Thermal correlation of the spin-½ Ising antiferromagnet in a tilted field on the chain at T = 3

The infinite chain has a site at each integer. Bonds join sites that differ by 1. Each site has Pauli matrices X, Y, Z, and H is the sum of ZᵢZⱼ over bonds and −2 Xᵢ − 2 Zᵢ over sites. Bound ⟨Z₁Z₂⟩, where spin 1 is on the site at 0 and spin 2 is on the site at 1, in any equilibrium state at temperature T = 3 that has all of H's symmetries.

Bounds are rounded outwards (lower ones down, upper ones up), unless marked "about". Gaps come from the printed numbers.

In equilibrium no local operator a can lower the free energy, which gives the energy–entropy balance ⟨a†[H,a]⟩/T ≥ ⟨a†a⟩ ln(⟨a†a⟩/⟨aa†⟩). The right side is convex, and so at least its tangent (1 + t)⟨a†a⟩ − c⟨aa†⟩ whenever c ≥ eᵗ.

Let spins 3 and 4 be those at positions −1 and 2. Then [H, X₁] = 2iY₁Z₂ + 2iY₁Z₃ − 4iY₁ and [H, Z₁] = 4iY₁, and so on. Symmetry, with complex conjugation, reduces the averages needed below to m₁ = ⟨Z₁Z₂⟩, m₂ = ⟨Z₁⟩, m₃ = ⟨X₁⟩, m₄ = ⟨Z₁Z₂Z₃⟩, m₅ = ⟨Z₂Z₃⟩, m₆ = ⟨X₁X₂⟩, m₇ = ⟨Y₁Y₂⟩, m₈ = ⟨X₁Z₂⟩, m₉ = ⟨X₁Z₂Z₃⟩ and m₁₀ = ⟨Z₁X₂Z₃⟩. Each inequality is scaled to whole numbers.

For a lower bound:
a = X₂ + iY₂ + Z₁X₂ + iZ₁Y₂ has ⟨a†a⟩ = 4 − 4m₁, ⟨aa†⟩ = 4 + 4m₁ + 8m₂ and ⟨a†[H,a]⟩ = −8 + 8m₂ + 16m₃ − 8m₄ + 8m₅, and with t = 1/2, c = 5/3 gives −3 + 19m₁ + 24m₂ + 8m₃ − 4m₄ + 4m₅ ≥ 0.
a = X₂ − X₁ − iY₁Z₂ + iZ₁Y₂ has ⟨a†a⟩ = 4 − 4m₁ − 4m₆ − 4m₇, ⟨aa†⟩ = 4 + 4m₁ − 4m₆ + 4m₇ and ⟨a†[H,a]⟩ = 8 − 16m₁ + 8m₅ − 8m₆ − 8m₇, and with t = 1, c = 11/4 gives 17 + 41m₁ + 8m₅ − 17m₆ + 49m₇ ≥ 0.
a = X₂ − iY₂ − Z₁X₂ + iZ₁Y₂ has ⟨a†a⟩ = 4 − 4m₁, ⟨aa†⟩ = 4 + 4m₁ − 8m₂ and ⟨a†[H,a]⟩ = 24 − 32m₁ − 8m₂ + 16m₃ + 8m₄ + 8m₅, and with t = 2, c = 15/2 gives 39 + 47m₁ − 94m₂ + 8m₃ + 4m₄ + 4m₅ ≥ 0.
Stationarity, ⟨[H, Y₁Z₂]⟩ = 0, gives 2m₁ + m₃ − 2m₇ − 2m₈ + m₉ = 0.
Stationarity, ⟨[H, Y₂]⟩ = 0, gives m₂ − m₃ + m₈ = 0.
Added with weights 27, 13, 14, 327, 654, these make 686 + 2358m₁ − 14m₂ + m₃ − 52m₄ + 268m₅ − 221m₆ − 17m₇ + 327m₉ ≥ 0. As no m exceeds 1 in size, m₁ ≥ −793/1179, about −0.673.

For an upper bound:
a = X₂ + Z₂ + iY₁Z₂ − iZ₁Y₂ has ⟨a†a⟩ = 4 + 2m₁ − 2m₆ + 2m₇ − 2m₈, ⟨aa†⟩ = 4 − 2m₁ − 2m₆ − 2m₇ + 2m₈ and ⟨a†[H,a]⟩ = −4 − 12m₁ + 12m₂ − 4m₃ − 4m₅ + 4m₆ − 4m₇ + 8m₈, and with t = 0, c = 1 gives −1 − 6m₁ + 3m₂ − m₃ − m₅ + m₆ − 4m₇ + 5m₈ ≥ 0.
a = X₂ + X₁ + Y₁Y₂ + Z₁Z₂ has ⟨a†a⟩ = 4, ⟨aa†⟩ = 4 and ⟨a†[H,a]⟩ = −12m₁ + 16m₂ + 4m₇ − 16m₈ + 8m₉, and with t = 0, c = 1 gives −3m₁ + 4m₂ + m₇ − 4m₈ + 2m₉ ≥ 0.
a = −iX₁Y₂ − X₁Z₂ + iY₁X₂ + Z₁X₂ has ⟨a†a⟩ = 4 − 2m₁ + 4m₃ − 2m₇, ⟨aa†⟩ = 4 − 2m₁ − 4m₃ − 2m₇ and ⟨a†[H,a]⟩ = 16 − 24m₁ + 8m₂ + 12m₃ + 8m₅ − 4m₆ − 8m₇ + 8m₈ + 4m₉ − 8m₁₀, and with t = 3/2, c = 9/2 gives 10 − 9m₁ + 2m₂ − 18m₃ + 2m₅ − m₆ − 5m₇ + 2m₈ + m₉ − 2m₁₀ ≥ 0.
Stationarity, ⟨[H, Y₁Z₂]⟩ = 0, gives −2m₁ − m₃ + 2m₇ + 2m₈ − m₉ = 0.
Stationarity, ⟨[H, Y₂]⟩ = 0, gives −m₂ + m₃ − m₈ = 0.
Added with weights 17, 13, 3, 35, 109, these make 13 − 238m₁ + 3m₃ − 11m₅ + 14m₆ − 6m₉ − 6m₁₀ ≥ 0. As no m exceeds 1 in size, m₁ ≤ 53/238, about 0.223.

Imposing this for every a on k connected sites, at 12 equally spaced t up to ±2.2, with stationarity and positive density matrices on k + 1 sites, is a semidefinite program. Gaps are relative to the size of a 14-site cluster's uncertified −0.075.
k | shapes of k sites | unknown averages | m₁ ≥ | m₁ ≤ | gap | time
1 | 1 | 6 | −0.828 | 0.140 | 1291% | 0.07 s
2 | 1 | 20 | −0.228 | 0.013 | 321% | 0.1 s
3 | 1 | 63 | −0.118 | −0.047 | 95% | 2 s

At k = 3, the range is [−0.562, 0.781] without the balance inequalities, [−0.163, 0.056] with only the negative t, [−0.146, −0.035] with only the positive t, and [−0.126, −0.043] with four t up to ±1.8. Leaving out stationarity gives [−0.173, −0.005]. At other temperatures, with the t spaced to suit, it is [−0.065, −0.054] at T = 12, [−0.100, −0.068] at T = 6, [−0.076, 0.011] at T = 3/2 and [−0.006, 0.052] at T = 3/4.